Where Temple's bound loses for ¹Σg⁺, ³Σu⁺ and ¹Σu⁺ in two electrons on four charges 5/4 (line, R = 1.5 bohr)

Two electrons move in the continuum around fixed point charges: X(1), X(2), X(3) and X(4) lie on a line in that order, with spacing R, where R = 1.5. In atomic units Ĥ = h₁ + h₂ + 1/r₁₂, with h = −∇²/2 − (5/4)/r_X(1) − (5/4)/r_X(2) − (5/4)/r_X(3) − (5/4)/r_X(4). Energies omit the Coulomb energy among the centres, 3·(25/16)/1.5 + 2·(25/16)/3 + (25/16)/4.5 ≈ 4.514. The point group is D∞h, of whose rotations about the z axis only multiples of 45° are used to sort the states. In each of the sectors ¹Σg⁺ (totally symmetric), ³Σu⁺ (transforming like z) and ¹Σu⁺, the levels are E₀ ≤ E₁ ≤ …, with each multiplet counted once. How is a trial function's residual spread over kinetic energy, and what does weighting it gain?

Bounds are rounded outwards (lower ones and ρ down, upper ones up), and gaps and percentages come from the printed numbers. Gaps, w and w·m are rounded up, and shares of ‖r‖² down.

Certified lower bounds on the levels of h include −2.9876 (1σg), −2.5226 (1σu), −1.9898 (2σg) and −1.5083 (2σu). Their sums bound the levels of Ĥ, as the repulsion is positive. Bazley's projection, 1/r₁₂ ≥ (Q r₁₂ Q)⁻¹ with Q spanned by the pairs of 33 orbitals, restores part of it:

sector | some low configurations without repulsion | Bazley's E₀ ≥ | Bazley's E₁ ≥
¹Σg⁺ | (1σg)² −5.9752, (1σu)² −5.0452, 1σg 2σg −4.9774 | −5.3140 | −4.5699
³Σu⁺ | 1σg 1σu −5.5102, 1σu 2σg −4.5124, 1σg 2σu −4.4959 | −5.0909 | −4.1587
¹Σu⁺ | 1σg 1σu −5.5102, 1σu 2σg −4.5124, 1σg 2σu −4.4959 | −4.8277 | −4.0724

For a normalized ψ of K symmetrized correlated Gaussians, λ = ⟨Ĥ⟩ is an upper bound and r = (Ĥ − λ)ψ is the residual. If λ < ρ ≤ E₁, then (Ĥ − E₀)(Ĥ − ρ) ≥ 0, which gives Temple's E₀ ≥ λ − ‖r‖²/(ρ − λ). Even with half its kinetic energy, h is certified to stay above −4. So with T the electrons' kinetic energy and any s > 0, Ĥ + c ≥ (T + s)/2 for c = 8 + s/2. Dividing the product by Ĥ + c discounts the residual's short wavelengths, and gives the weighted bound E₀ ≥ λ − μ(ρ + c)/(ρ − λ) for a certified μ ≥ 2⟨r|(T + s)⁻¹|r⟩. Both norms are rounded up far enough to cover the rounding of λ.

Both norms come from m(t) = ⟨r|exp(−tT)|r⟩, in which kinetic energies above about 1/t are damped: ‖r‖² = m(0), and μ must be at least 2∫exp(−st)m(t)dt over t > 0. That integrand is convex, so trapezoids overestimate it, and any μ ≥ Σ w·m will do. The weight w is exp(−st) times the lengths of the intervals beside t, with 2/s for the unbounded one. Each sector's first table has m for several bases, and that sum for the largest, all rounded up. Its second compares some smaller bases' gaps with their error, estimated by the height δ of their λ above the best one.

¹Σg⁺ has ρ = −4.57, s = 1 and c = 8.5:

t | m, K = 16 | m, K = 64 | m, K = 256 | w | w·m
0 | 0.820 | 0.166 | 0.0211 | 5.00×10⁻⁶ | 1.06×10⁻⁷
5×10⁻⁶ | not computed | not computed | 0.00180 | 2.00×10⁻⁵ | 3.60×10⁻⁸
2×10⁻⁵ | not computed | not computed | 0.000702 | 9.50×10⁻⁵ | 6.67×10⁻⁸
0.0001 | not computed | 0.0325 | 0.000215 | 0.000480 | 1.04×10⁻⁷
0.0005 | not computed | 0.0107 | 6.74×10⁻⁵ | 0.00190 | 1.29×10⁻⁷
0.002 | 0.199 | 0.00398 | 2.62×10⁻⁵ | 0.00949 | 2.49×10⁻⁷
0.01 | 0.0608 | 0.00120 | 8.40×10⁻⁶ | 0.0476 | 4.00×10⁻⁷
0.05 | 0.0152 | 0.000260 | 1.79×10⁻⁶ | 0.181 | 3.24×10⁻⁷
0.2 | 0.00256 | 3.86×10⁻⁵ | 2.33×10⁻⁷ | 0.778 | 1.82×10⁻⁷
1 | 0.000170 | 2.62×10⁻⁶ | 1.43×10⁻⁸ | 1.04 | 1.49×10⁻⁸

The sum is at most 1.62×10⁻⁶. With μ = 1.62×10⁻⁶ and λ = −5.28851389 the gap is 1.62×10⁻⁶·3.93/0.71851389 ≤ 0.00000887, against Temple's 0.0211/0.71851389 ≤ 0.0294. So E₀ ∈ [−5.28852276, −5.28851389].

K | λ | δ | ‖r‖² | μ | Temple gap/δ | weighted gap/δ
1 | −5.025 | 0.264 | 2.29 | 0.380 | 19 | 12
2 | −5.166 | 0.123 | 2.04 | 0.208 | 28 | 11
4 | −5.227 | 0.0615 | 1.50 | 0.115 | 37 | 11
8 | −5.266 | 0.0225 | 1.29 | 0.0453 | 82 | 11
16 | −5.2840 | 0.00451 | 0.820 | 0.0115 | 255 | 14

³Σu⁺ has ρ = −4.159, s = 2 and c = 9:

t | m, K = 16 | m, K = 64 | m, K = 256 | w | w·m
0 | 0.759 | 0.141 | 0.0179 | 5.00×10⁻⁶ | 8.95×10⁻⁸
5×10⁻⁶ | not computed | not computed | 0.00116 | 2.00×10⁻⁵ | 2.32×10⁻⁸
2×10⁻⁵ | not computed | not computed | 0.000453 | 9.50×10⁻⁵ | 4.31×10⁻⁸
0.0001 | not computed | 0.0186 | 0.000162 | 0.000480 | 7.78×10⁻⁸
0.0005 | 0.337 | 0.00612 | 6.03×10⁻⁵ | 0.00190 | 1.15×10⁻⁷
0.002 | 0.154 | 0.00242 | 2.42×10⁻⁵ | 0.00947 | 2.30×10⁻⁷
0.01 | 0.0454 | 0.000811 | 6.96×10⁻⁶ | 0.0471 | 3.28×10⁻⁷
0.05 | 0.0108 | 0.000181 | 1.46×10⁻⁶ | 0.172 | 2.52×10⁻⁷
0.2 | 0.00175 | 2.29×10⁻⁵ | 2.09×10⁻⁷ | 0.637 | 1.34×10⁻⁷
1 | 0.000146 | 1.53×10⁻⁶ | 9.86×10⁻⁹ | 0.244 | 2.41×10⁻⁹

The sum is at most 1.30×10⁻⁶. With μ = 1.30×10⁻⁶ and λ = −5.08169598 the gap is 1.30×10⁻⁶·4.841/0.92269598 ≤ 0.00000683, against Temple's 0.0179/0.92269598 ≤ 0.0194. So E₀ ∈ [−5.08170281, −5.08169598].

K | λ | δ | ‖r‖² | μ | Temple gap/δ | weighted gap/δ
4 | −5.027 | 0.0547 | 1.55 | 0.0834 | 33 | 8.5
8 | −5.065 | 0.0167 | 1.32 | 0.0340 | 87 | 11
16 | −5.0783 | 0.00340 | 0.759 | 0.00763 | 243 | 12
32 | −5.08118 | 0.000516 | 0.363 | 0.00130 | 763 | 13
64 | −5.081642 | 5.40×10⁻⁵ | 0.141 | 0.000142 | 2830 | 14

¹Σu⁺ has ρ = −4.073, s = 2 and c = 9:

t | m, K = 16 | m, K = 64 | m, K = 256 | w | w·m
0 | 0.904 | 0.159 | 0.0255 | 5.00×10⁻⁶ | 1.28×10⁻⁷
5×10⁻⁶ | not computed | not computed | 0.00293 | 2.00×10⁻⁵ | 5.86×10⁻⁸
2×10⁻⁵ | not computed | not computed | 0.00127 | 9.50×10⁻⁵ | 1.21×10⁻⁷
0.0001 | not computed | 0.0360 | 0.000425 | 0.000480 | 2.04×10⁻⁷
0.0005 | not computed | 0.0144 | 0.000141 | 0.00190 | 2.68×10⁻⁷
0.002 | 0.258 | 0.00530 | 5.69×10⁻⁵ | 0.00947 | 5.39×10⁻⁷
0.01 | 0.0799 | 0.00157 | 1.78×10⁻⁵ | 0.0471 | 8.39×10⁻⁷
0.05 | 0.0213 | 0.000330 | 3.48×10⁻⁶ | 0.172 | 5.99×10⁻⁷
0.2 | 0.00357 | 5.18×10⁻⁵ | 4.69×10⁻⁷ | 0.637 | 2.99×10⁻⁷
1 | 0.000359 | 5.17×10⁻⁶ | 2.70×10⁻⁸ | 0.244 | 6.59×10⁻⁹

The sum is at most 3.07×10⁻⁶. With μ = 3.07×10⁻⁶ and λ = −4.7925678 the gap is 3.07×10⁻⁶·4.927/0.7195678 ≤ 0.0000211, against Temple's 0.0255/0.7195678 ≤ 0.0355. So E₀ ∈ [−4.7925889, −4.7925678].

K | λ | δ | ‖r‖² | μ | Temple gap/δ | weighted gap/δ
4 | −4.727 | 0.0656 | 1.98 | 0.121 | 46 | 14
8 | −4.766 | 0.0266 | 1.39 | 0.0483 | 75 | 13
16 | −4.7865 | 0.00607 | 0.904 | 0.0142 | 209 | 16
32 | −4.7914 | 0.00117 | 0.426 | 0.00261 | 507 | 15
64 | −4.79246 | 0.000108 | 0.159 | 0.000276 | 2046 | 18

At most 2.72 m(t) of ‖r‖² can lie at kinetic energies T < 1/t, so the rest lies higher. That share is shown for the largest basis, using a lower bound on its ‖r‖². The table also gives the factors by which the error and the two norms fall as K grows, and the enclosure's width relative to the ionization energy (the ion's ground energy, from a separate trial function, less this level's upper bound: −2.986 + 5.288 = 2.302 for ¹Σg⁺, −2.986 + 5.081 = 2.095 for ³Σu⁺, −2.986 + 4.792 = 1.806 for ¹Σu⁺).

sector | share of ‖r‖² | K | δ falls by | μ by | ‖r‖² by | width | seconds for the largest basis
¹Σg⁺ | 1 − 2.72·0.00180/0.0209 ≥ 76% at T > 200000 | 4 → 16 | 14 | 10 | 1.8 | 0.00039% | 99
³Σu⁺ | 1 − 2.72·0.00116/0.0178 ≥ 82% at T > 200000 | 16 → 64 | 63 | 54 | 5.4 | 0.00033% | 96
¹Σu⁺ | 1 − 2.72·0.00127/0.0254 ≥ 86% at T > 50000 | 16 → 64 | 56 | 51 | 5.7 | 0.0012% | 94